Which excitation classes a density-matrix bound needs: isocyanoethylene (H₂CCHNC) with its H1–C1–C2–N dihedral at 70°, (8e, 7o)

The model geometry is planar Cs, with these bond lengths in Å: C1–C2 1.33; C2–N 1.37; C3–N 1.18; C1–H1 1.09; C1–H2 1.09; C2–H3 1.10. Angles: C2–N–C3 180°, N–C2–C1 125°, H3–C2–C1 122°, H1–C1–C2 121°, H2–C1–C2 120°. Dihedral: N–C2–C1–H1 0°. From there the two halves turn rigidly about C1–C2, until the dihedral H1–C1–C2–N is 70°. H is the Coulomb Hamiltonian of 8 electrons in the 7 natural orbitals of a singlet CASSCF/def2-SVP solution, with 10 inner orbitals kept full. This finite model is defined by its integrals in double precision, and its lower bounds say nothing about the continuum.

Orbitals (main atomic weights):
1: on C3; C3 2s 65%, C3 2p 30%
2: π(C–N); N 2p 65%, C3 2p 26%
3: π(C3–N); N 2p 67%, C3 2p 32%
4: mixed; C1 2p 49%, C2 2p 40%
5: mixed; C1 2p 46%, C2 2p 41%
6: π*(C3–N); C3 2p 63%, N 2p 32%
7: π*(C3–N); C3 2p 62%, N 2p 32%

The determinant Φ with occupations |2222000⟩ lies at −169.4969 hartree. E is H's lowest singlet eigenvalue, in millihartree (mEh) from there, and −E will be called the correlation energy. If operators are sorted by whether each index is filled or empty in Φ, which classes tighten the lower bound?

Energy bounds are rounded outwards (lower ones down, upper ones up). The gaps and percentages that follow come from the printed numbers.

⟨H⟩ is linear in the one- and two-electron density matrices (the moments), so its minimum under conditions that every state obeys is a lower bound, here certified in interval arithmetic. The minimizing moments are called the optimum. With annihilators a, occupations n = a†a and their total N, ⟨B†B⟩ ≥ 0 for any linear combination B of monomials aa (D), a†a† (Q) or a†a (G). For aaa (T1) or a†aa (T2), the three-electron terms cancel in ⟨B†B + BB†⟩ ≥ 0. The moments are spin-invariant, and obey the sum rules ⟨X(N − 8)⟩ = ⟨XS_z⟩ = 0 for X = 1 or a†a.

Full CI (490 singlet functions) gives a state Ψ with the leading weights |2222000⟩ 0.804, |2220200⟩ 0.134, |2112011⟩ 0.0087, |2202020⟩ 0.0065, |2022002⟩ 0.0047, |2202011⟩ 0.0037 and occupations 1.985, 1.951, 1.949, 1.705, 0.294, 0.059, 0.057. Ψ proves E ≤ −124.004 and is numerically exact, so a lower bound's gap to that is its own slack. DQG gives E ≥ −135.32 in 0.3 s, a gap of 11.316 mEh, or 9.1% of the correlation energy.

Write o for an annihilator on the filled orbitals 1, 2, 3 and 4, and v for one on the empty 5, 6 and 7. The column Φ has ⟨B†B⟩, or ⟨B†B + BB†⟩, in Φ for a monomial B on distinct spin orbitals. Moments are uncertified. Barring one class of monomials from the B of DQG gives:
class | monomials | Φ | E ≥ without it | factor on the gap
oo (D) | C(8,2) = 28 | 1 | −137.06 | ×1.15
ov (D) | 8×6 = 48 | 0 | −135.56 | ×1.02
vv (D) | C(6,2) = 15 | 0 | −137.06 | ×1.15
o†o† (Q) | C(8,2) = 28 | 0 | −150.3 | ×2.32
o†v† (Q) | 8×6 = 48 | 0 | −141.45 | ×1.54
v†v† (Q) | C(6,2) = 15 | 1 | −149.9 | ×2.29
o†o (G) | 8×8 = 64 | 0 | −379 | ×22.5
o†v (G) | 8×6 = 48 | 0 | −436 | ×27.6
v†o (G) | 6×8 = 48 | 1 | −385 | ×23.1
v†v (G) | 6×6 = 36 | 0 | −355 | ×20.4

Without vv, the optimum violates D, for example on orbitals 4, 5 [mixed] and 7 [π*(C3–N)]. Take B₁ = a₄↓a₄↑, B₂ = a₅↓a₅↑ and B₃ = a₇↓a₇↑.
rounded mean of | Ψ | optimum
B₁†B₁ = n₄↑n₄↓ | 0.8474 | 0.8471
B₂†B₂ = n₅↑n₅↓ | 0.1420 | 0.1438
B₃†B₃ = n₇↑n₇↓ | 0.0161 | 0.0187
B₁†B₂ = a†₄↑a†₄↓a₅↓a₅↑ | −0.3453 | −0.3462
B₁†B₃ = a†₄↑a†₄↓a₇↓a₇↑ | −0.0054 | −0.0146
B₂†B₃ = a†₅↑a†₅↓a₇↓a₇↑ | 0.0029 | −0.0084
For B = 2B₁ + 5B₂ + 3B₃, the last column gives ⟨B†B⟩ = 4×0.8471 + 25×0.1438 + 9×0.0187 − 20×0.3462 − 12×0.0146 − 30×0.0084 = −0.1995, against 0.2007 in Ψ.

Without o†o†, the optimum violates Q, for example on orbitals 2 [π(C–N)] and 4, 5 [mixed]. Take B₁ = a†₅↑a†₅↓, B₂ = a†₄↑a†₄↓ and B₃ = a†₂↑a†₂↓.
rounded mean of | Ψ | optimum
B₁†B₁ = (1−n₅↑)(1−n₅↓) = 1 − n₅↑ − n₅↓ + n₅↑n₅↓ | 0.848 | 0.825
B₂†B₂ = (1−n₄↑)(1−n₄↓) = 1 − n₄↑ − n₄↓ + n₄↑n₄↓ | 0.142 | 0.139
B₃†B₃ = (1−n₂↑)(1−n₂↓) = 1 − n₂↑ − n₂↓ + n₂↑n₂↓ | 0.011 | 0.014
B₁†B₂ = a₅↓a₅↑a†₄↑a†₄↓ = a†₄↑a†₄↓a₅↓a₅↑ | −0.345 | −0.349
B₁†B₃ = a₅↓a₅↑a†₂↑a†₂↓ = a†₂↑a†₂↓a₅↓a₅↑ | −0.012 | −0.084
B₂†B₃ = a₄↓a₄↑a†₂↑a†₂↓ = a†₂↑a†₂↓a₄↓a₄↑ | 0.005 | −0.002
For B = B₁ + 2B₂ + 2B₃, the last column gives ⟨B†B⟩ = 0.825 + 4×0.139 + 4×0.014 − 4×0.349 − 4×0.084 − 8×0.002 = −0.311, against 0.072 in Ψ.

Without o†v, the optimum violates G, for example on orbitals 2 [π(C–N)], 3 [π(C3–N)] and 6, 7 [π*(C3–N)]. Take B₁ = a†₆↑a₃↑, B₂ = a†₃↓a₆↓ and B₃ = a†₂↑a₇↑.
rounded mean of | Ψ | optimum
B₁†B₁ = n₃↑(1−n₆↑) = n₃↑ − n₃↑n₆↑ | 0.964 | 0.848
B₂†B₂ = (1−n₃↓)n₆↓ = n₆↓ − n₃↓n₆↓ | 0.019 | 0.136
B₃†B₃ = (1−n₂↑)n₇↑ = n₇↑ − n₂↑n₇↑ | 0.016 | 0.126
B₁†B₂ = a†₃↑a₆↑a†₃↓a₆↓ = a†₃↑a†₃↓a₆↓a₆↑ | −0.087 | −0.233
B₁†B₃ = a†₃↑a₆↑a†₂↑a₇↑ = −a†₂↑a†₃↑a₇↑a₆↑ | 0.052 | 0.291
B₂†B₃ = a†₆↓a₃↓a†₂↑a₇↑ = −a†₂↑a†₆↓a₇↑a₃↓ | −0.009 | −0.003
For B = B₁ + B₂ − 2B₃, the last column gives ⟨B†B⟩ = 0.848 + 0.136 + 4×0.126 − 2×0.233 − 4×0.291 + 4×0.003 = −0.130, against 0.701 in Ψ.

Now add one three-index class to DQG. An eigenvalue is the least value of a condition's mean square over B with coefficients of norm 1, here at the DQG optimum (– if above −10⁻⁵).
class | monomials | Φ | eigenvalue | E ≥ | gap closed
ooo (T1) | C(8,3) = 56 | 1 | – | −135.32 | 0%
oov (T1) | C(8,2)×6 = 168 | 0 | −0.011 | −132.24 | 27%
ovv (T1) | 8×C(6,2) = 120 | 0 | −0.0054 | −134.87 | 4.0%
vvv (T1) | C(6,3) = 20 | 1 | – | −135.32 | 0%
o†oo (T2) | 8×C(8,2) = 224 | 0 | −0.0079 | −134.72 | 5.3%
o†ov (T2) | 8×8×6 = 384 | 0 | −0.011 | −132.12 | 28%
o†vv (T2) | 8×C(6,2) = 120 | 1 | – | −135.32 | 0%
v†oo (T2) | 6×C(8,2) = 168 | 1 | – | −135.32 | 0%
v†ov (T2) | 6×8×6 = 288 | 0 | −0.0092 | −132.80 | 22%
v†vv (T2) | 6×C(6,2) = 90 | 0 | – | −135.32 | 0%

Within o†ov, the DQG optimum violates T2, for example on orbitals 1 [on C3], 2 [π(C–N)], 3 [π(C3–N)] and 7 [π*(C3–N)]. Take B₁ = a†₁↓a₇↓a₃↑, B₂ = a†₂↓a₇↓a₁↑ and B₃ = a†₃↓a₇↓a₁↑ (braces are anticommutators).
rounded mean of | Ψ | DQG
{B₁†, B₁} = (1−n₁↓)n₃↑n₇↓ + n₁↓(1−n₃↑)(1−n₇↓) = n₁↓ − n₁↓n₃↑ − n₁↓n₇↓ + n₃↑n₇↓ | 0.0196 | 0.0191
{B₂†, B₂} = n₁↑(1−n₂↓)n₇↓ + (1−n₁↑)n₂↓(1−n₇↓) | 0.0200 | 0.0157
{B₃†, B₃} = n₁↑(1−n₃↓)n₇↓ + (1−n₁↑)n₃↓(1−n₇↓) | 0.0141 | 0.0067
{B₁†, B₂} = [n₇↓ + (1−n₇↓)]a†₂↓a†₃↑a₁↓a₁↑ = a†₂↓a†₃↑a₁↓a₁↑ | −0.0002 | −0.0003
{B₁†, B₃} = −[n₇↓ + (1−n₇↓)]a†₃↑a†₃↓a₁↓a₁↑ = −a†₃↑a†₃↓a₁↓a₁↑ | −0.0074 | −0.0112
{B₂†, B₃} = −[n₁↑n₇↓ − (1−n₁↑)(1−n₇↓)]a†₃↓a₂↓ = (1 − n₁↑ − n₇↓)a†₃↓a₂↓ | 0.0079 | 0.0097
For B = B₁ − B₂ + 2B₃, the last column gives ⟨B†B + BB†⟩ = 0.0191 + 0.0157 + 4×0.0067 + 2×0.0003 − 4×0.0112 − 4×0.0097 = −0.0214, against 0.0352 in Ψ. Alone, this 3×3 block gives E ≥ −135.16, closing 1.4% of the gap.

Two classes in the same B also bring their cross terms. The best six of the 21 pairs within T1 or T2:
pair | their separate shares | E ≥ | gap closed
o†ov with v†ov | 28% and 22% | −130.26 | 45%
o†oo with v†ov | 5.3% and 22% | −130.29 | 44%
o†ov with v†vv | 28% and 0% | −130.60 | 42%
o†ov with v†oo | 28% and 0% | −130.69 | 41%
oov with ovv | 27% and 4.0% | −130.74 | 40%
oov with vvv | 27% and 0% | −131.45 | 34%

Across o†oo and v†ov, the DQG optimum violates T2, for example on orbitals 2 [π(C–N)], 3 [π(C3–N)] and 6 [π*(C3–N)]. Take B₁ = a†₆↓a₆↑a₂↑, B₂ = a†₂↓a₃↑a₂↑ and B₃ = a†₆↓a₆↑a₃↑.
rounded mean of | Ψ | DQG
{B₁†, B₁} = n₂↑n₆↑(1−n₆↓) + (1−n₂↑)(1−n₆↑)n₆↓ = n₆↓ + n₂↑n₆↑ − n₂↑n₆↓ − n₆↑n₆↓ | 0.0119 | 0.0092
{B₂†, B₂} = n₂↑(1−n₂↓)n₃↑ + (1−n₂↑)n₂↓(1−n₃↑) | 0.0102 | 0.0083
{B₃†, B₃} = n₃↑n₆↑(1−n₆↓) + (1−n₃↑)(1−n₆↑)n₆↓ | 0.0059 | 0.0022
{B₁†, B₂} = [n₂↑ + (1−n₂↑)]a†₂↓a†₆↑a₆↓a₃↑ = a†₂↓a†₆↑a₆↓a₃↑ | 0.0046 | 0.0049
{B₁†, B₃} = [n₆↑(1−n₆↓) − (1−n₆↑)n₆↓]a†₂↑a₃↑ = (n₆↑ − n₆↓)a†₂↑a₃↑ | 0.0046 | 0.0049
{B₂†, B₃} = −[n₃↑ + (1−n₃↑)]a†₂↑a†₆↓a₆↑a₂↓ = −a†₂↑a†₆↓a₆↑a₂↓ | 0.0000 | −0.0020
For B = B₁ − B₂ − B₃, the last column gives ⟨B†B + BB†⟩ = 0.0092 + 0.0083 + 0.0022 − 2×0.0049 − 2×0.0049 − 2×0.0020 = −0.0039, against 0.0096 in Ψ. Alone, this 3×3 block gives E ≥ −135.27, closing 0.4% of the gap.

Across o†ov and v†vv, the DQG optimum violates T2, for example on orbitals 2 [π(C–N)], 3 [π(C3–N)] and 6, 7 [π*(C3–N)]. Take B₁ = a†₃↓a₆↑a₂↑, B₂ = a†₇↓a₇↑a₆↑ and B₃ = a†₆↓a₇↑a₆↑.
rounded mean of | Ψ | DQG
{B₁†, B₁} = n₂↑(1−n₃↓)n₆↑ + (1−n₂↑)n₃↓(1−n₆↑) = n₃↓ − n₂↑n₃↓ + n₂↑n₆↑ − n₃↓n₆↑ | 0.0215 | 0.0260
{B₂†, B₂} = n₆↑n₇↑(1−n₇↓) + (1−n₆↑)(1−n₇↑)n₇↓ | 0.0092 | 0.0064
{B₃†, B₃} = n₆↑(1−n₆↓)n₇↑ + (1−n₆↑)n₆↓(1−n₇↑) | 0.0087 | 0.0050
{B₁†, B₂} = −[n₆↑ + (1−n₆↑)]a†₂↑a†₇↓a₇↑a₃↓ = −a†₂↑a†₇↓a₇↑a₃↓ | 0.0050 | 0.0053
{B₁†, B₃} = −[n₆↑ + (1−n₆↑)]a†₂↑a†₆↓a₇↑a₃↓ = −a†₂↑a†₆↓a₇↑a₃↓ | −0.0091 | −0.0112
{B₂†, B₃} = −[n₆↑n₇↑ − (1−n₆↑)(1−n₇↑)]a†₆↓a₇↓ = (1 − n₆↑ − n₇↑)a†₆↓a₇↓ | 0.0017 | 0.0014
For B = B₁ − B₂ + 2B₃, the last column gives ⟨B†B + BB†⟩ = 0.0260 + 0.0064 + 4×0.0050 − 2×0.0053 − 4×0.0112 − 4×0.0014 = −0.0086, against 0.0123 in Ψ. Alone, this 3×3 block gives E ≥ −135.28, closing 0.4% of the gap.

From the best pair, classes are added according to the eigenvalue that they expose at the last optimum.
added | eigenvalue | spin-adapted operators | E ≥ | gap over −E | DQG gap closed | seconds
o†ov, v†ov | −0.011 | 252 | −130.26 | 5.0% | 45% | 1.0
v†oo | −0.0038 | 318 | −128.95 | 4.0% | 56% | 1.4
v†vv | −0.0035 | 354 | −127.00 | 2.4% | 74% | 2.0
o†oo | −0.0014 | 442 | −125.340 | 1.1% | 88% | 3.4
o†vv | −0.00068 | 490 | −124.769 | 0.62% | 93% | 4.5
ooo, oov, ovv, vvv | not calculated | 637 | −124.768 | 0.62% | 93% | 4.9

With 40% of the operators, o†ov and v†ov bring 48% of what all of T1 and T2 bring.